Three qubits on a chain with ZZ coupling, and one mode with transverse coupling

With Pauli matrices X, Y, Z and an untruncated oscillator a, in units of a's quantum,
H = Z₁ + Z₂ + Z₃ + 0.25(Z₁Z₂ + Z₂Z₃) + a†a + 0.4(X₁ + X₂ + X₃)(a + a†).
Bound the ground energy E from below, by sums of squares and by constraints on the ground state's moments.

Bounds are rounded outwards (lower ones down, upper ones up). Gaps and percentages come from the printed numbers, unless stated otherwise.

H is real and commutes with Z₁Z₂Z₃(−1)^(a†a) and the relabelling (3 → 1, 1 → 3). A Ritz state with up to 12 quanta gives E ≤ −2.81353568, which is S ≈ 0.314 below the uncoupled level at −2.500. Dropping the square A†A with A = 0.4(X₁ + X₂ + X₃) + a leaves −0.48 + Z₁ + Z₂ + Z₃ − 0.32(X₁X₂ + X₁X₃ + X₂X₃) + 0.25(Z₁Z₂ + Z₂Z₃), so E ≥ −3.0902, a gap of 0.88 S.

Any other squares A†A may be dropped too, if what remains acts on the qubits alone. Letting A combine a, a† and qubit operators of the same symmetry gives −2.8304, closing 94% of that gap. Further terms in A, the best pair first, with the runners-up in brackets:
X₁X₃a and X₁X₃a†: −2.81435, 99.7% closed (in their place, the pair with Z₁Z₃a would reach about −2.81811 and that with Z₂a −2.81896).

Pruned and rounded, such a certificate is H = R + Σ Qᵢⱼvᵢ†vⱼ, with Q positive semidefinite and given by its lower triangle:
v = (X₁ + X₃, i(Y₁ + Y₃), X₂, iY₂, X₁X₂X₃, Y₁X₂Y₃, iZ₁Y₂Z₃, a, a†),
Q = [0.169; −0.116, 0.135; 0.163, −0.102, 0.164; −0.126, 0.144, −0.111, 0.159; 0.028, −0.098, 0.011, −0.106, 0.124; 0.021, −0.074, 0.008, −0.08, 0.092, 0.071; 0.042, −0.049, 0.037, −0.053, 0.036, 0.027, 0.02; 0.328, −0.116, 0.344, −0.126, −0.111, −0.084, 0.042, 0.884; 0.072, −0.116, 0.056, −0.126, 0.111, 0.084, 0.042, 0, 0.116].
Expanding reproduces H's terms with oscillators, here up to adjoints and relabelling:
X₁a: 0.328 + 0.072 = 0.4
X₂a: 0.344 + 0.056 = 0.4
a†a: 0.884 + 0.116 = 1
iY₁a: 0.116 − 0.116 = 0
iY₂a: 0.126 − 0.126 = 0
X₁X₂X₃a: −0.111 + 0.111 = 0
Y₁X₂Y₃a: −0.084 + 0.084 = 0
iZ₁Y₂Z₃a: −0.042 + 0.042 = 0
What remains is R = −1.262 + 0.768(Z₁ + Z₃) + 0.778Z₂ − 0.382(X₁X₂ + X₂X₃) − 0.288(Y₁Y₂ + Y₂Y₃) + 0.25(Z₁Z₂ + Z₂Z₃) − 0.36X₁X₃ − 0.286Y₁Y₃ + 0.29Z₁Z₃ − 0.196(X₁X₂Z₃ + Z₁X₂X₃) − 0.266X₁Z₂X₃ − 0.084(Y₁Y₂Z₃ + Z₁Y₂Y₃) − 0.232Y₁Z₂Y₃ + 0.074Z₁Z₂Z₃, whose lowest eigenvalue gives E ≥ −2.864. This short version closes 82% of the first gap.

Allowing every A that is linear in the oscillator is the same as minimizing ⟨H⟩ over moments of degree 2 with all ⟨A†A⟩ ≥ 0, and gives −2.813550. An eigenstate also has ⟨[H, O]⟩ = 0, which that optimum violates. Of the most violated cases, these four gain most, with shares from unrounded bounds:
[H, X₁X₂a²] = −0.8(X₁a + X₂a) − 0.8X₁X₂X₃a − 2X₁X₂a² + 2i(X₁Y₂a² + Y₁X₂a²) + 0.5iX₁Y₂Z₃a² has the mean −9.0e-4. Imposed alone, it closes under 1% of what is left.
[H, X₁Z₂a] = −0.4Z₂ − 0.4iX₁Y₂ − 0.4X₁Z₂X₃ + 0.5iY₁a − X₁Z₂a + 2iY₁Z₂a − 0.8i(X₁Y₂a² + X₁Y₂a†a) has the mean 2.5e-4. Imposed alone, it closes under 1% of what is left.
[H, X₁X₃a²] = −0.8(X₁a + X₃a) − 0.8X₁X₂X₃a − 2X₁X₃a² + 2i(X₁Y₃a² + Y₁X₃a²) + 0.5i(X₁Z₂Y₃a² + Y₁Z₂X₃a²) has the mean −6.6e-4. Imposed alone, it closes under 1% of what is left.
[H, Z₁X₂Z₃a] = −0.4Z₁Z₃ − 0.4i(Y₁X₂Z₃ + Z₁X₂Y₃) + 0.5i(Z₁Y₂a + Y₂Z₃a) − Z₁X₂Z₃a + 2iZ₁Y₂Z₃a − 0.8i(Y₁X₂Z₃a² + Y₁X₂Z₃a†a + Z₁X₂Y₃a² + Z₁X₂Y₃a†a) has the mean −2.6e-4. Imposed alone, it closes under 1% of what is left.
A ground state has ⟨O†[H, O]⟩ ≥ 0 as well, since O cannot lower its energy. One case limits the fourth moment:
O = a²: ⟨0.8(X₁a†²a + X₂a†²a + X₃a†²a) + 2a†²a²⟩ ≤ 0.

In the table O runs over the products whose commutator fits the degree, and ⟨Oᵢ†[H, Oⱼ]⟩ is a positive matrix. A row keeps the bound from a subset of its constraints if that came out higher.
constraints | moments | lower bound | gap/S | time
degree 2: squares | 67 | −2.813550 | 4.6e-5 | 10 ms
and [H, O] | 67 | −2.81353569* | 3.2e-8 | 20 ms
and O†[H, O] | 67 | −2.81353569* | 3.2e-8 | 0.1 s
degree 4: squares alone | 161 | −2.813550 | 4.6e-5 | 60 ms
and O†[H, O] for O = a² | 161 | −2.8135422 | 2.1e-5 | 80 ms
and [H, O] | 161 | −2.81353569* | 3.2e-8 | 80 ms
and O†[H, O] | 161 | −2.81353569* | 3.2e-8 | 1 s
*Proved, but the solver was too inaccurate to tell whether these constraints give more.
Squares of degree 4 alone gain nothing, as their quartic terms cannot cancel. The solver's residuals are bounded with the ground state's ‖aᵏψ‖ ≤ 1.2ᵏ, which follows from taking those powers for O. Maximizing ⟨H⟩ under the last row's constraints gives E ≤ −2.8135325 with no trial state.

With ⟨H⟩ held below the Ritz bound, the sixth row encloses these moments of the equal mixture of ground states:
moment | first row's optimum (uncertified) | proved
⟨Z₁⟩ | −0.868 | [−0.8680, −0.8679]
⟨Z₂⟩ | −0.824 | [−0.8242, −0.8241]
⟨Z₁Z₂⟩ | 0.727 | [0.7267, 0.7268]
⟨X₁a⟩ | −0.387 | [−0.3871, −0.3870]
⟨X₂a⟩ | −0.436 | [−0.4362, −0.4361]
⟨a²⟩ | 0.484 | [0.4841, 0.4842]
⟨a†a⟩ | 0.352 | [0.3513, 0.3514]